Casimir bounds for a Heisenberg magnet in a field on the infinite square lattice of coupled plaquettes

Site i has spin sᵢ and spin vector Sᵢ (ħ = 1), for which its name also stands. Letters name the sites of a cell, subscripts give the cell's coordinates, and H is the sum of h over all translations. Enclose the ground-state energy per cell, e₀, for
  (a) h = a₀₀·b₀₀ + c₀₀·d₀₀ + a₀₀·c₀₀ + b₀₀·d₀₀ + 4a₁₀·b₀₀ + 4c₁₀·d₀₀ + 4a₀₁·c₀₀ + 4b₀₁·d₀₀ − 3(a₀₀ᶻ + b₀₀ᶻ + c₀₀ᶻ + d₀₀ᶻ), with all spins 1/2
  (b) h = 2a₀₀·b₀₀ + 2c₀₀·d₀₀ + 2a₀₀·c₀₀ + 2b₀₀·d₀₀ + 3a₁₀·b₀₀ + 3c₁₀·d₀₀ + 3a₀₁·c₀₀ + 3b₀₁·d₀₀ − 18(a₀₀ᶻ + b₀₀ᶻ + c₀₀ᶻ + d₀₀ᶻ), with all spins 3/2

(a) Giving each term its own lowest eigenvalue, e₀ ≥ −21. Larger blocks can do better, and the addition of angular momenta solves some of them. Translates of a term count as the same term.

If the spins of two groups of sites add up to p ≥ q, the scalar product of their spin vectors is at least −q(p + 1). Two groups of sites whose spins add up to p and q have, at total spin S, a scalar product of at least [S(S+1) − p(p+1) − q(q+1)]/2. When a block's field μ equals one of its allowed values of S, S(S+1)/2 − μS is least there. Allowing single bonds to take shares of the field, write h as the sum of the left sides in
  4a₀₁·c₀₀ ≥ −4·(1/2)·(3/2) = −3
  2a₁₀·b₀₀ ≥ −2·(1/2)·(3/2) = −3/2
  2[a₁₀·b₀₀ − (b₀₀ + a₁₀)ᶻ] ≥ 2[(2 − 2·(3/4))/2 − 1] = −3/2
  a₀₀·b₀₀ ≥ −(1/2)·(3/2) = −3/4
  a₀₀·c₀₀ − (a₀₀ + c₀₀)ᶻ ≥ (2 − 2·(3/4))/2 − 1 = −3/4
  3b₀₁·d₀₀ ≥ −3·(1/2)·(3/2) = −9/4
  b₀₁·d₀₀ − (d₀₀ + b₀₁)ᶻ ≥ −3/4
  b₀₀·d₀₀ ≥ −3/4
  3c₁₀·d₀₀ ≥ −9/4
  c₁₀·d₀₀ − (d₀₀ + c₁₀)ᶻ ≥ −3/4
  c₀₀·d₀₀ − (c₀₀ + d₀₀)ᶻ ≥ −3/4
The shared terms add up: 2 + 2 = 4 for a₁₀·b₀₀; −2 − 1 = −3 for a₀₀ᶻ, b₀₀ᶻ; −1 − 1 − 1 = −3 for c₀₀ᶻ, d₀₀ᶻ; 3 + 1 = 4 for b₀₁·d₀₀, c₁₀·d₀₀. So e₀ ≥ −15.

Allowing stars (a site with some of its neighbours), write h as the sum of the left sides in
  (3/2)[a₀₁·c₀₀ − (c₀₀ + a₀₁)ᶻ] ≥ (3/2)[(2 − 2·(3/4))/2 − 1] = −9/8
  (3/2)[a₁₀·b₀₀ − (b₀₀ + a₁₀)ᶻ] ≥ −9/8
  (3/2)[b₀₁·d₀₀ − (d₀₀ + b₀₁)ᶻ] ≥ −9/8
  (3/2)[c₁₀·d₀₀ − (d₀₀ + c₁₀)ᶻ] ≥ −9/8
  a₁₁·(c₁₀ + b₀₁ + b₁₁ + c₁₁) ≥ −(1/2)·3 = −3/2
  (3/2)b₀₁·(d₀₀ + a₁₁) ≥ −(3/2)·(1/2)·2 = −3/2
  (3/2)c₁₀·(d₀₀ + a₁₁) ≥ −3/2
  d₀₀·(b₀₀ + c₀₀ + c₁₀ + b₀₁) ≥ −3/2
Here 3/2 + 1 + 3/2 = 4 for a₀₁·c₀₀, a₁₀·b₀₀; −3/2 − 3/2 = −3 for a₀₀ᶻ, c₀₀ᶻ, b₀₀ᶻ, d₀₀ᶻ; 3/2 + 3/2 + 1 = 4 for b₀₁·d₀₀, c₁₀·d₀₀. So e₀ ≥ −21/2 = −10.5.

Allowing bipartite blocks (two groups with every bond between them), write h as the sum of the left sides in
  a₁₁·(c₁₀ + b₀₁ + b₁₁ + c₁₁) ≥ −3/2
  d₀₀·(b₀₀ + c₀₀ + c₁₀ + b₀₁) ≥ −3/2
  3[(c₁₀ + b₀₁)·(d₀₀ + a₁₁) − (d₀₀ + c₁₀ + b₀₁ + a₁₁)ᶻ] ≥ 3[(2 − 2·2)/2 − 1] = −6
Here 1 + 3 = 4 for a₀₁·c₀₀, a₁₀·b₀₀, c₁₀·d₀₀, b₀₁·d₀₀. So e₀ ≥ −9.

For an upper bound, take the state, repeated in every cell, with
  d₀₀ + a₁₁ (spin 1) and c₁₀ + b₀₁ (spin 1) coupled to spin 0, with scalar product −2
In a group of sites at its largest spin p, Sᵢ acts as sᵢ/p times the group's spin, and an inner bond gives sᵢsⱼ. A bond between separate factors of the state gives ⟨Sᵢᶻ⟩⟨Sⱼᶻ⟩. This gives ⟨h⟩ = 4·(−1/2) + 4·(−1/2) + 4·(−1/2) + 4·(−1/2) = −8.

Hence −9 ≤ e₀ ≤ −8, a gap of 13% of the trial energy's depth below the spectrum's mean (at 0).

(b) Term by term, e₀ ≥ −183.

Allowing single bonds to take shares of the field, write h as the sum of the left sides in
  3[a₀₁·c₀₀ − 2(c₀₀ + a₀₁)ᶻ] ≥ 3[(6 − 2·(15/4))/2 − 4] = −57/4
  3[a₁₀·b₀₀ − 2(b₀₀ + a₁₀)ᶻ] ≥ −57/4
  2[a₀₀·b₀₀ − 2(a₀₀ + b₀₀)ᶻ] ≥ 2[(6 − 2·(15/4))/2 − 4] = −19/2
  2[a₀₀·c₀₀ − (a₀₀ + c₀₀)ᶻ] ≥ 2[(2 − 2·(15/4))/2 − 1] = −15/2
  3[b₀₁·d₀₀ − 2(d₀₀ + b₀₁)ᶻ] ≥ −57/4
  2[b₀₀·d₀₀ − (b₀₀ + d₀₀)ᶻ] ≥ −15/2
  3[c₁₀·d₀₀ − 2(d₀₀ + c₁₀)ᶻ] ≥ −57/4
  2[c₀₀·d₀₀ − 2(c₀₀ + d₀₀)ᶻ] ≥ −19/2
Here −3·2 − 3·2 − 2·2 − 2 = −18 for a₀₀ᶻ; −3·2 − 2 − 3·2 − 2·2 = −18 for c₀₀ᶻ, d₀₀ᶻ; −3·2 − 2·2 − 3·2 − 2 = −18 for b₀₀ᶻ. So e₀ ≥ −91.

Allowing stars, write h as the sum of the left sides in
  (11/4)[a₀₁·c₀₀ − 2(c₀₀ + a₀₁)ᶻ] ≥ (11/4)[(6 − 2·(15/4))/2 − 4] = −209/16
  (11/4)[a₁₀·b₀₀ − 2(b₀₀ + a₁₀)ᶻ] ≥ −209/16
  (7/4)[a₀₀·b₀₀ − 2(a₀₀ + b₀₀)ᶻ] ≥ (7/4)[(6 − 2·(15/4))/2 − 4] = −133/16
  (7/4)[a₀₀·c₀₀ − 2(a₀₀ + c₀₀)ᶻ] ≥ −133/16
  (11/4)[b₀₁·d₀₀ − 2(d₀₀ + b₀₁)ᶻ] ≥ −209/16
  (7/4)[b₀₀·d₀₀ − 2(b₀₀ + d₀₀)ᶻ] ≥ −133/16
  (11/4)[c₁₀·d₀₀ − 2(d₀₀ + c₁₀)ᶻ] ≥ −209/16
  (7/4)[c₀₀·d₀₀ − 2(c₀₀ + d₀₀)ᶻ] ≥ −133/16
  (1/4)a₁₁·(c₁₀ + b₀₁ + b₁₁ + c₁₁) ≥ −(1/4)·(3/2)·7 = −21/8
  (1/4)d₀₀·(b₀₀ + c₀₀ + c₁₀ + b₀₁) ≥ −21/8
Here 11/4 + 1/4 = 3 for a₀₁·c₀₀, a₁₀·b₀₀, b₀₁·d₀₀, c₁₀·d₀₀; −(11/4)·2 − (11/4)·2 − (7/4)·2 − (7/4)·2 = −18 for a₀₀ᶻ; −(11/4)·2 − (7/4)·2 − (11/4)·2 − (7/4)·2 = −18 for c₀₀ᶻ, b₀₀ᶻ, d₀₀ᶻ; 7/4 + 1/4 = 2 for a₀₀·b₀₀, a₀₀·c₀₀, b₀₀·d₀₀, c₀₀·d₀₀. So e₀ ≥ −363/4 = −90.75.

Allowing bipartite blocks, write h as the sum of the left sides in
  2[(a₀₀ + d₀₀)·(b₀₀ + c₀₀) − 4(a₀₀ + b₀₀ + c₀₀ + d₀₀)ᶻ] ≥ 2[(20 − 2·12)/2 − 16] = −36
  2[(c₁₀ + b₀₁)·(d₀₀ + a₁₁) − 3(d₀₀ + c₁₀ + b₀₁ + a₁₁)ᶻ] ≥ 2[(12 − 2·12)/2 − 9] = −30
  (c₁₀ + b₀₁)·(d₀₀ + a₁₁) − 4(d₀₀ + c₁₀ + b₀₁ + a₁₁)ᶻ ≥ (20 − 2·12)/2 − 16 = −18
Here −2·4 − 2·3 − 1·4 = −18 for a₀₀ᶻ, d₀₀ᶻ, b₀₀ᶻ, c₀₀ᶻ; 2 + 1 = 3 for c₁₀·d₀₀, a₀₁·c₀₀, b₀₁·d₀₀, a₁₀·b₀₀. So e₀ ≥ −84.

For an upper bound, take coherent spins in a plane that contains the field, with sites a to d at 300°, 60°, 60°, 300° from the field in every cell. Each bond gives its coupling times sᵢsⱼ times a cosine, and each site its field term with sᵢ times a cosine. Leaving out any zeros, ⟨h⟩ = (9/2)·(−1/2) + (9/2)·(−1/2) + (9/2)·(−1/2) + (9/2)·(−1/2) + (27/4)·(−1/2) + (27/4)·(−1/2) + (27/4)·(−1/2) + (27/4)·(−1/2) − 27·(1/2) − 27·(1/2) − 27·(1/2) − 27·(1/2) = −153/2 = −76.5.

Hence −84 ≤ e₀ ≤ −76.5, a gap of 9.8% of the trial energy's depth below the spectrum's mean (at 0).